A wire network of six cells at flux 1/4 per square

· 1 · · ·
2 2 3 3 4
5 2 3 6 4

Equal digits mark the unit squares of one cell, and thin wires follow the cells' outlines. With f = 1/4 flux quanta per square, bound the lowest eigenvalue λ of (−i d/ds − a)², where a is the vector potential along a wire and junctions are Kirchhoff. In a superconductor, λ sets the Little–Parks shift of Tc.

Bounds are rounded outwards (lower ones down, upper ones up). Percentages come from the printed bounds.

From the picture's lower left corner, the junctions are at A(1, 2), B(2, 2), C(4, 2), D(0, 1), E(4, 1), F(1, 0), G(2, 0), H(3, 0), I(4, 0). A ring of length P whose flux is δ from an integer costs at least (2πδ/P)². Share out each wire's kinetic energy among rings:

cells enclosed | wires | P | flux | level | share | share×level ≥
1 | AB AB′ | 4 | 1/4 | π²/64 | 1/3 | 0.0514
2 | AB AD BG DF FG | 8 | 3/4 | π²/256 | 1/6 | 0.0064
3 | BC BG CE EH GH | 8 | 3/4 | π²/256 | 1/6 | 0.0064
4 | CE CI EI | 6 | 1/2 | π²/36 | 1/6 | 0.0456
5 | DF DF′ | 4 | 1/4 | π²/64 | 1/3 | 0.0514
6 | EH EI HI | 4 | 1/4 | π²/64 | 1/6 | 0.0257
2, 3 | AB AD BC CE DF EH FG GH | 12 | 3/2 | π²/144 | 1/2 | 0.0342
1, 2, 5 | AB′ AD BG DF′ FG | 10 | 5/4 | π²/400 | 1/3 | 0.0082
3, 4, 6 | BC BG CI GH HI | 10 | 3/2 | π²/100 | 1/3 | 0.0328

No wire's shares may exceed 1 in all, and each wire collects share×level from every ring through it. The phase θ is for later.

wire | cells beside it | ℓ | θ = 2πf∫x dy | share used | cost per probability
AB | 1, 2 | 1 | 0 | 1 | 0.0514 + 0.0064 + 0.0342 = 0.0920
AB′ | 1 | 3 | −π/2 | 2/3 | 0.0514 + 0.0082 = 0.0596
AD | 2 | 2 | 0 | 1 | 0.0064 + 0.0342 + 0.0082 = 0.0488
BC | 3 | 2 | 0 | 1 | 0.0064 + 0.0342 + 0.0328 = 0.0734
BG | 2, 3 | 2 | −2π | 1 | 0.0064 + 0.0064 + 0.0082 + 0.0328 = 0.0538
CE | 3, 4 | 1 | −2π | 5/6 | 0.0064 + 0.0456 + 0.0342 = 0.0862
CI | 4 | 4 | −5π | 1/2 | 0.0456 + 0.0328 = 0.0784
DF | 2, 5 | 2 | −π/2 | 1 | 0.0064 + 0.0514 + 0.0342 = 0.0920
DF′ | 5 | 2 | 0 | 2/3 | 0.0514 + 0.0082 = 0.0596
EH | 3, 6 | 2 | −3π/2 | 5/6 | 0.0064 + 0.0257 + 0.0342 = 0.0663
EI | 4, 6 | 1 | −2π | 1/3 | 0.0456 + 0.0257 = 0.0713
FG | 2 | 1 | 0 | 1 | 0.0064 + 0.0342 + 0.0082 = 0.0488
GH | 3 | 1 | 0 | 1 | 0.0064 + 0.0342 + 0.0328 = 0.0734
HI | 6 | 1 | 0 | 1/2 | 0.0257 + 0.0328 = 0.0585

The cheapest wire bounds the whole, so λ ≥ 0.0488, set by AD and FG. From above, London's trial state has constant modulus. If its phase winds (0, 1, 1, 1, 0, 0) times around the cells, its loop currents 2πj obey Kirchhoff's equations, with lengths as resistances and winding − flux as the source:

4j₁ − j₂ = −1/4
−j₁ + 8j₂ − 2j₃ − 2j₅ = 1 − 3/4
−2j₂ + 8j₃ − j₄ − 2j₆ = 1 − 3/4
−j₃ + 6j₄ − j₆ = 1 − 1/2
−2j₂ + 4j₅ = −1/4
−2j₃ − j₄ + 4j₆ = −1/4

Thus j ≈ (−0.0570, 0.0219, 0.0428, 0.0873, −0.0515, −0.0193), and Σj×(right side) ≈ 0.09178. Times 4π², over the total length 25, this gives λ ≤ 0.1450. The windings (0, 1, 1, 0, 0, 0) give the next-lowest value, 0.1619.

Solving on each wire gives an exact count. The levels below k² number Σ⌊kℓ/π⌋ plus the negative pivots of the Hermitian matrix with diagonal Σ cot kℓ and off-diagonals −Σexp(iθ)/sin kℓ.

Here every kℓ is below π, so only the pivots count.

k | pivots, A to I | count
0.3436 | 4.61, 3.63, 3.53, 2.73, 4.25, 3.38, 2.26, 2.38, 0.0064 | 0
0.3437 | 4.61, 3.62, 3.53, 2.72, 4.25, 3.38, 2.26, 2.37, −0.0066 | 1

The count gives 0.118060 ≤ λ ≤ 0.118130. The rings reach 41% of that upper bound, and London's exceeds it by 23%.

The three methods at this and other fields:

flux f | rings' bound, best shares | λ | London's bound | windings
1/20 | 0.0179 | 0.0321 to 0.0322 | 0.0324 | (0, 0, 0, 0, 0, 0)
1/10 | 0.0424 | 0.0927 to 0.0928 | 0.120 | (0, 0, 1, 0, 0, 0)
1/5 | 0.0547 | 0.115 to 0.116 | 0.135 | (0, 1, 1, 0, 0, 0)
1/4 | 0.0521 | 0.118060 to 0.118130 | 0.145 | (0, 1, 1, 1, 0, 0)
3/10 | 0.0503 | 0.129 to 0.130 | 0.140 | (0, 1, 1, 1, 0, 0)
2/5 | 0.0525 | 0.176 to 0.177 | 0.265 | (0, 2, 1, 1, 0, 0)
1/2 | 0.0909 | 0.158 to 0.159 | 0.313 | (0, 2, 1, 1, 0, 1)